Zero-point energy of ZnI₂ with the exact kinetic energy

In ZnI₂, let ρ₁ and ρ₂ be the vectors from the central Zn to the two I atoms, in units of 2.437 Å, and θ the angle between them. Put uᵢ = 1/|ρᵢ|, zᵢ = 1 − uᵢ and d = cos θ + 1. With the commonest isotopes and the centre of mass removed, in cm⁻¹,

H = −0.02237(∇₁² + ∇₂²) − (0.2107∇₁ + 0.2107∇₂)² + V₁ + V₂ + 0.02237(u₁² + u₂²)(218000d + 99000d²) + W,
Vᵢ = 249000zᵢ² − 287000zᵢ³ + 8000000zᵢ⁶,
W = 3000z₁z₂.

The potential was fitted to B3LYP/def2-TZVPP gradients near equilibrium, except for the sixth powers, which were added to keep each Vᵢ above most of its quadratic term. The rounded numbers define H. Bound the lowest of its levels E₀ ≤ E₁ ≤ … with zero angular momentum and no exchange symmetry imposed. All claims are about this model, not about experiment.

Bounds, including any figure marked "at least", are rounded outwards (lower ones down, upper ones up), and the coefficients of inequalities in the safe direction. Gaps and percentages come from the printed bounds.

Three steps lead to a solvable operator below H. The term with the sum of gradients is the central Zn atom's kinetic energy, which is nonnegative and is dropped. By Sturm's theorem Vᵢ ≥ 204000zᵢ². And completing squares, 3000z₁z₂ ≥ −1500(z₁² + z₂²).

At zero angular momentum ψ depends only on the lengths ρᵢ and on c = cos θ, and on ρ₁ρ₂ψ each −∇ᵢ² acts as −∂²/∂ρᵢ² + uᵢ²L², with L² = −∂_c(1 − c²)∂_c. What is left therefore separates, since both bonds see the same angular operator L² + 218000d + 99000d². Its lowest levels λ are at least 660.25, 1982.57 and 3306.59, as found in Legendre polynomials with the potential among high degrees replaced by its minimum.

Each bond is then a Kratzer problem k(−∂²/∂ρ² + λu²) + Dz², with levels D(1 − g/n²) for g = D/k and n = v + ½ + √(g + λ + ¼), v = 0, 1, …. For Zn–I, k = 0.02237 and D = 204000 − 1500 = 202500, so g ≈ 9052300 and the lowest has n − √g ≈ 0.609763 and an energy of at least 82.05. Adding the two bonds' energies at the same λ, for quanta (v₁, v₂, angular), gives E₀ ≥ 164.1 from (0, 0, 0), E₁ ≥ 223.22 from (0, 0, 1), E₂ ≥ 282.38 from (0, 0, 2) and E₃ ≥ 298.56 from (0, 1, 0) (600 ms).

That bound on E₀ is 142 under the best upper bound below, or 46% of E₀. In the best trial state below (uncertified), the central atom's kinetic energy accounts for 92 of it, the lowered stretching curves for 22 and the cross terms for 0.5; the other 27.5 is gained by relaxing the state.

Temple's inequality needs a bound on E₁ above E₀ ≈ 306.3, and 223.22 is below it. Call the separable operator H₀. The levels of H₀ + t(H − H₀) rise with t, so a lower bound at one t holds at all larger t, and for H. If at some t a level's Ritz value is under the known bound on the next, Lehmann's method bounds that level and all lower ones from below. Starting from the separable state (0, 0, 4), with 520 functions (27 s):

t | known | Ritz value of the level beneath, at this t | new bounds
0.06 | E₈ ≥ 400.9 | 392.3 | E₇ ≥ 392.2
0.08 | E₇ ≥ 392.2 | 383.4 | E₆ ≥ 383.4, E₅ ≥ 383.3
0.18 | E₅ ≥ 383.3 | 376.6 | E₄ ≥ 376.6
0.24 | E₄ ≥ 376.6 | 372.0 | E₃ ≥ 372
0.36 | E₃ ≥ 372 | 365.2 | E₂ ≥ 365.1
0.56 | E₂ ≥ 365.1 | 358.5 | E₁ ≥ 358.4

Now take ρ₁^1932.1 exp(−1931ρ₁) ρ₂^1932.1 exp(−1931ρ₂) (1 − cos θ)^296 times a polynomial in ρ₁, ρ₂ and cos θ. All integrals are rational multiples of its norm (3.3 s). The Ritz energy ε is an upper bound, and with E₁ ≥ 358.4 and the variance σ², Temple's lower bound is ε − σ²/(358.4 − ε), provided that the denominator is positive.

degree | functions | ε | σ² | Temple's bound | gap/E₀
0 | 1 | 323.4 | 7453 | 110.4 | 70%
2 | 10 | 307.8 | 1025 | 287.5 | 6.6%
4 | 35 | 306.5 | 122.9 | 304.0 | 0.82%
6 | 84 | 306.30 | 13.45 | 306.04 | 0.085%
8 | 165 | 306.290 | 1.427 | 306.261 | 0.0095%
10 | 286 | 306.2884 | 0.1514 | 306.2854 | 0.00098%

So 306.2854 ≤ E₀ ≤ 306.2884 for ZnI₂. The harmonic frequencies of this H are 331.734, 149.716, 65.853 and 65.853, and half their sum, 306.578, is too high by at least 0.28. The best state has ⟨zᵢ⟩ = 0.00103 and ⟨d⟩ = 0.0034, uncertified.

Gaps and ratios use the printed bounds unless stated. Intermediate decimals and uncertified values are each rounded from full precision, but the half sum and the gain from relaxing use the printed ones. The final lower bound is the row of degree 10.